Ising triangular-lattice fragment of seven spins with a mode that stretches one bond and shortens another

With Pauli matrices X, Y, Z, and no cut-off on the quanta, whose energy is the unit,
H = h + a†a + gV(a + a†), g = 1,
h = 0.25(X₁ + X₂ + X₃ + X₄ + X₅ + X₆ + X₇) + Z₁Z₂ + Z₂Z₃ + Z₃Z₄ + Z₃Z₅ + Z₄Z₅ + Z₅Z₆ + Z₅Z₇ + Z₆Z₇,
V = −Z₁Z₂ + Z₂Z₃.
Enclose the lowest energy E.

Bounds, which may include a small safety margin, are rounded outwards (lower ones down, upper ones up). Gaps come from the printed numbers.

h has the lowest level −4.760. With |A|² = A†A, dropping |a + gV|² leaves h − V² ≥ −6.990, where
V² = 2 − 2Z₁Z₃.
The bound ignores the commutators
C = [h, V] = 0.5i(Y₁Z₂ + Z₁Y₂ − Y₂Z₃ − Z₂Y₃),
D = [V, C] = −X₁ − X₃ − 2X₂ + 2Z₁X₂Z₃,
C†C = 1 + 0.5(X₁X₂ − Y₁Y₃ − Z₁Z₃ + X₂X₃).

Eigenstates have ⟨[H, Va]⟩ = ⟨(C − V)a − gV²⟩ = 0. Adding cg times this and its adjoint turns the square into |a + g(1 − c)V − gcC|², and leaves h − g²[(1 + c²)V² − c(1 − c)D + c²C†C]. Its lowest level, a lower bound on E for any c, is at least −6.907 at c = 0.02, −6.868 at 0.03, −6.797 at 0.05, −6.866 at 0.1 and −7.076 at 0.15 (near the best of eleven values tried, 70 ms in all). For c = 0.05 the operator is
h − 1.0025V² + 0.0475D − 0.0025C†C = −2.0075 + 0.2025(X₁ + X₃) + 0.155X₂ + 0.25(X₄ + X₅ + X₆ + X₇) − 0.00125(X₁X₂ − Y₁Y₃ + X₂X₃) + Z₁Z₂ + Z₂Z₃ + Z₃Z₄ + Z₃Z₅ + Z₄Z₅ + Z₅Z₆ + Z₅Z₇ + Z₆Z₇ + 2.00625Z₁Z₃ + 0.095Z₁X₂Z₃.

The adiabatic bound works with the coordinate q = (a + a†)/2 instead. The zero-point energy of an oscillator of frequency κ gives a†a ≥ (1 − κ²)q² − (1 − κ)/2, and what is left can be minimized at each q. The lowest level of h + 2qV is concave in q, so it lies above its chords, and its slope is at most 4 in size. At q = −2.4, −2, …, 2.4 it is at least −12.3, −10.704, −9.109, −7.518, −5.942, −4.805, −4.76, −4.849, −5.959, −7.522, −9.111, −10.705, −12.301. With κ = 0.05 the worst piece is −2.735 − 3.985q + 0.9975q² − 0.475, at q ≈ 1.997, so E ≥ −7.191. A finer and wider grid gives −7.190 at κ = 0.05, and a coherent state at q = 2 gives E ≤ −6.704.

Ritz gives −4.841 with 1 quantum, −5.234 with 2, −6.091 with 4, −6.646 with 8 and −6.706258 with 16. From below, E ≥ x if every 128×128 pivot Fₙ = h + n − x − (n + 1)g²VFₙ₊₁⁻¹V is positive, where a completed square shows Fₙ ≥ n/2 for large n. With that and Ritz at 31 quanta, E is in [−6.7062692, −6.7062691] (0.6 s). Relative to the shift from h's level (≈ 1.95) the gaps are 15% (square), 4.7% (commutator) and 25% (adiabatic).

uncertified means | h | V² | D | C†C
lowest level at c = 0 | −3.07 | 3.92 | 4.37 | 1.42
at c = 0.05 | −3.05 | 3.94 | 4.32 | 1.40
Ritz state, with ⟨a†a⟩ ≈ 4.0 | −2.73 | 3.99 | 0.29 | 1.53

As g varies, with the lower bounds on the left:
g | square | commutator (c) | adiabatic (κ) | E | coherent state
0.25 | −4.769 | −4.765 (0.2) | −4.795 (0.93) | [−4.763, −4.762] | −4.759
0.5 | −4.819 | −4.787 (0.25) | −4.911 (0.7) | [−4.774, −4.773] | −4.759
0.75 | −5.350 | −5.131 (0.15) | −5.449 (0.1) | [−5.017, −5.016] | −4.975
1 | −6.990 | −6.797 (0.05) | −7.190 (0.05) | [−6.707, −6.706] | −6.704
1.5 | −11.956 | −11.718 (0.03) | −12.191 (0.05) | [−11.693, −11.692] | −11.692
2 | −18.946 | −18.762 (0.02) | −19.189 (0) | [−18.689, −18.688] | −18.688